Two-electron density-matrix bounds for singlet Se₂, (12e, 8o)

The bond length is set to 2.17 Å. H is the Coulomb Hamiltonian of 12 electrons in the 8 natural orbitals of a ¹Ag CASSCF/cc-pVTZ solution, with 28 inner orbitals (7 ag, 1 b₁g, 3 b₂g, 3 b₃g, 1 au, 7 b₁u, 3 b₂u, 3 b₃u) kept full. This finite model is defined by its integrals in double precision, and its lower bounds say nothing about the continuum.

Orbitals (D2h labels; main atomic weights):
1 (ag): mainly s (σ); Se 4s 99%
2 (b₁u): mainly s (σ); Se 4s 87%, Se 4p 12%
3 (ag): σ; Se 4p 95%
4 (b₂u), 5 (b₃u): π; Se 4p 99%
6 (b₂g), 7 (b₃g): π*; Se 4p 100%
8 (b₁u): σ*; Se 4p 83%, Se 4s 12%

The determinant Φ with occupations |22222200⟩ lies at −4799.7404 hartree. E is H's lowest singlet eigenvalue, in millihartree (mEh) from there, and −E will be called the correlation energy. How closely does each positivity condition bound E, and what does it forbid?

Energy bounds are rounded outwards (lower ones down, upper ones up). The gaps and percentages that follow come from the printed numbers, and are rounded down where marked ≥.

⟨H⟩ is linear in the one- and two-electron density matrices (the moments), so its minimum under conditions that every state obeys is a lower bound, here certified in interval arithmetic. The minimizing moments are called the optimum. With annihilators a, occupations n = a†a and their total N, ⟨B†B⟩ ≥ 0 for any linear combination B of monomials aa (D), a†a† (Q) or a†a (G). For aaa (T1) or a†aa (T2), the three-electron terms cancel in ⟨B†B + BB†⟩ ≥ 0. The moments are spin-invariant, and obey the sum rules ⟨X(N − 12)⟩ = ⟨XS_z⟩ = 0 for X = 1 or a†a. So the 12 electrons form 21 singlet and 45 triplet pairs, and the 4 holes 3 and 3. The 202 distinct moments fill blocks of these sizes.
operators | Ag | B₁g | B₂g | B₃g | Au | B₁u | B₂u | B₃u
D, Q, spin 0 | 10 | 2 | 4 | 4 | 2 | 6 | 4 | 4
D, Q, spin 1 | 2 | 2 | 4 | 4 | 2 | 6 | 4 | 4
G, spin 0 | 12 | 4 | 8 | 8 | 4 | 12 | 8 | 8
G, spin 1 | 12 | 4 | 8 | 8 | 4 | 12 | 8 | 8
T1, spin 1/2 | 26 | 16 | 21 | 21 | 16 | 26 | 21 | 21
T1, spin 3/2 | 6 | 8 | 7 | 7 | 8 | 6 | 7 | 7
T2, spin 1/2 | 80 | 48 | 64 | 64 | 48 | 80 | 64 | 64
T2, spin 3/2 | 32 | 24 | 28 | 28 | 24 | 32 | 28 | 28

Full CI (60 ¹Ag functions) gives a state Ψ with the leading weights |22222200⟩ 0.458, |22222020⟩ 0.458, |22220220⟩ 0.027, |22202220⟩ 0.027, |22112211⟩ 0.0097, |22121121⟩ 0.0097 and occupations 1.999, 1.998, 1.962, 1.934, 1.934, 1.066, 1.066, 0.042. With such a weight, Φ may lie well above the Hartree–Fock determinant, which would make relative gaps look smaller. Another singlet lies only about 2.3 mEh higher, so an optimum may resemble a mixture of states more than Ψ. Ψ proves E ≤ −70.158 and is numerically exact, so a lower bound's gap to that is its own slack. Among cheaper upper bounds, CISD (20 functions) gives −62.0 and CISDT (37 functions) gives −64.6.

In the ladder, Pauli caps each spin orbital at one electron. An eigenvalue is the least value of a condition's mean square over B with coefficients of norm 1, and the last column has those below −10⁻⁵ of the next two conditions, at each optimum.
conditions | E ≥ | gap | gap over −E | seconds | eigenvalues
D | −10100 | 10029.842 | 14296% | 0.04 | Q −4.8, G −29
D+Pauli | −6271 | 6200.842 | 8838% | 0.04 | Q −1.0, G −8.9
DQ | −205.8 | 135.642 | 193% | 0.05 | G −0.41, T1 −0.14
DG | −154.9 | 84.742 | 121% | 0.08 | Q −0.32, T1 −0.29
DQG | −74.14 | 3.982 | 5.7% | 0.1 | T1 −0.0027, T2 −0.0075
DQG+T1 | −73.93 | 3.772 | 5.4% | 0.2 | T2 −0.0077
DQG+T2 | −70.593 | 0.435 | 0.62% | 0.8 | –
DQG+T1+T2 | −70.593 | 0.435 | 0.62% | 0.9 | –

D alone lets orbital 2 [mainly s (σ)] hold 5.81 electrons, and Pauli closes 38% of the D gap.

The D+Pauli optimum violates Q, for example on orbitals 1, 2 [mainly s (σ)]. Take B₁ = a†₁↑a†₁↓ and B₂ = a†₂↑a†₂↓.
rounded mean of | Ψ | D+Pauli
B₁†B₁ = (1−n₁↑)(1−n₁↓) = 1 − n₁↑ − n₁↓ + n₁↑n₁↓ | 0.000 | 1.902
B₂†B₂ = (1−n₂↑)(1−n₂↓) = 1 − n₂↑ − n₂↓ + n₂↑n₂↓ | 0.001 | 0.848
B₁†B₂ = a₁↓a₁↑a†₂↑a†₂↓ = a†₂↑a†₂↓a₁↓a₁↑ | 0.001 | −2.309
For B = B₁ + B₂, the last column gives ⟨B†B⟩ = 1.902 + 0.848 − 2×2.309 = −1.868, against 0.003 in Ψ. In all, Q closes 98% of the D+Pauli gap. Imposing this 2×2 block alone gives E ≥ −6168, or 1.7% of the gain from Q. All of Q on these 2 orbitals gives E ≥ −6018, or 4.2% of that gain.

The DQ optimum violates G, for example on orbital 8 [σ*]. For B = a†₈↑a₈↓, B†B = (1−n₈↑)n₈↓ = n₈↓ − n₈↑n₈↓ has the mean 0.010 in Ψ, but −0.118 in that optimum. In all, G closes 97% of the DQ gap. Imposing this inequality alone gives E ≥ −204.9, or 0.7% of the gain from G.

The DG optimum violates Q, for example on orbitals 4 [π] and 7 [π*]. Take B₁ = a†₇↑a†₇↓ and B₂ = a†₄↑a†₄↓.
rounded mean of | Ψ | DG
B₁†B₁ = (1−n₇↑)(1−n₇↓) = 1 − n₇↑ − n₇↓ + n₇↑n₇↓ | 0.462 | 0.287
B₂†B₂ = (1−n₄↑)(1−n₄↓) = 1 − n₄↑ − n₄↓ + n₄↑n₄↓ | 0.028 | 0.050
B₁†B₂ = a₇↓a₇↑a†₄↑a†₄↓ = a†₄↑a†₄↓a₇↓a₇↑ | −0.113 | −0.234
In the last column the cross term's size exceeds the Cauchy–Schwarz limit √(0.287×0.050) = 0.120. For B = B₁ + B₂, ⟨B†B⟩ = 0.287 + 0.050 − 2×0.234 = −0.131, against 0.264 in Ψ. In all, Q closes 95% of the DG gap. Imposing this 2×2 block alone gives E ≥ −149.5, or 6.7% of the gain from Q. All of Q on these 2 orbitals gives E ≥ −142.2, or 16% of that gain.

T1 closes 5.3% of the DQG gap. Its eigenvalue −0.0027 at that optimum belongs to B = 0.91 a₈↓a₈↑a₃↑ − 0.17 a₈↑a₇↑a₄↓ − 0.17 a₈↑a₆↑a₅↓ + 0.16 a₆↓a₆↑a₃↑ + 0.16 a₇↓a₇↑a₃↑ + …

The DQG optimum violates T2, for example on orbitals 3 [σ], 4 [π], 7 [π*] and 8 [σ*]. Take B₁ = a†₇↓a₈↑a₄↑ and B₂ = a†₄↓a₄↑a₃↑ (braces are anticommutators).
rounded mean of | Ψ | DQG
{B₁†, B₁} = n₄↑(1−n₇↓)n₈↑ + (1−n₄↑)n₇↓(1−n₈↑) = n₇↓ − n₄↑n₇↓ + n₄↑n₈↑ − n₇↓n₈↑ | 0.0313 | 0.0356
{B₂†, B₂} = n₃↑n₄↑(1−n₄↓) + (1−n₃↑)(1−n₄↑)n₄↓ | 0.0033 | −0.0001
{B₁†, B₂} = −[n₄↑ + (1−n₄↑)]a†₄↓a†₈↑a₇↓a₃↑ = −a†₄↓a†₈↑a₇↓a₃↑ | −0.0088 | −0.0097
The last column's −0.0001 for B₂ is already impossible, and the cross term makes it worse. For B = B₁ + 3B₂, ⟨B†B + BB†⟩ = 0.0356 − 9×0.0001 − 6×0.0097 = −0.0235, against 0.0082 in Ψ. In all, T2 closes 89% of the DQG gap. Imposing this 2×2 block alone gives E ≥ −74.04, or 2.8% of the gain from T2. All of T2 on these 4 orbitals gives E ≥ −73.97, or 4.8% of that gain.

The DQG+T1 optimum violates T2, for example on orbitals 3 [σ], 4 [π] and 8 [σ*]. Take B₁ = a†₄↓a₄↑a₃↑ and B₂ = a†₈↓a₈↑a₃↑.
rounded mean of | Ψ | DQG+T1
{B₁†, B₁} = n₃↑n₄↑(1−n₄↓) + (1−n₃↑)(1−n₄↑)n₄↓ = n₄↓ + n₃↑n₄↑ − n₃↑n₄↓ − n₄↑n₄↓ | 0.0033 | −0.0002
{B₂†, B₂} = n₃↑n₈↑(1−n₈↓) + (1−n₃↑)(1−n₈↑)n₈↓ | 0.0012 | −0.0008
{B₁†, B₂} = [n₃↑ + (1−n₃↑)]a†₄↑a†₈↓a₈↑a₄↓ = a†₄↑a†₈↓a₈↑a₄↓ | 0.0011 | 0.0024
The last column's −0.0008 for B₂ is already impossible, and the cross term makes it worse. For B = B₁ − B₂, ⟨B†B + BB†⟩ = −0.0002 − 0.0008 − 2×0.0024 = −0.0058, against 0.0023 in Ψ. In all, T2 closes 88% of the DQG+T1 gap. Imposing this 2×2 block alone gives E ≥ −73.72, or 6.3% of the gain from T2. All of T2 on these 3 orbitals gives E ≥ −73.72, or 6.3% of that gain.

The optima's moments, here and above, are uncertified. In this selection, n with no arrow counts both spins, and S is an orbital's spin.
rounded mean of | Ψ | DQG+T1+T2 | DQG+T1 | DQG | DQ
n₁ | 1.999 | 1.999 | 1.998 | 1.998 | 1.997
n₂ | 1.998 | 1.998 | 1.997 | 1.997 | 1.993
n₃ | 1.962 | 1.961 | 1.958 | 1.958 | 1.745
n₄, n₅ | 1.934 | 1.933 | 1.930 | 1.929 | 1.851
n₆, n₇ | 1.066 | 1.067 | 1.068 | 1.069 | 1.150
n₈ | 0.042 | 0.044 | 0.051 | 0.051 | 0.264
a†₇↑a†₇↓a₆↓a₆↑ | −0.462 | −0.454 | −0.462 | −0.462 | −0.460
a†₆↑a†₆↓a₄↓a₄↑ | 0.113 | 0.111 | 0.120 | 0.120 | 0.202
a†₇↑a†₇↓a₄↓a₄↑ | −0.113 | −0.112 | −0.120 | −0.120 | −0.206
S₃·S₈ | −0.013 | −0.013 | −0.015 | −0.015 | 0.000
S₄·S₇ | −0.007 | −0.005 | −0.004 | −0.004 | 0.000

So −70.593 ≤ E ≤ −70.158. CISD provably holds at least 62.0/74.14 ≥ 83.6% of the correlation energy by DQG, and 62.0/70.593 ≥ 87.8% by DQG+T1+T2.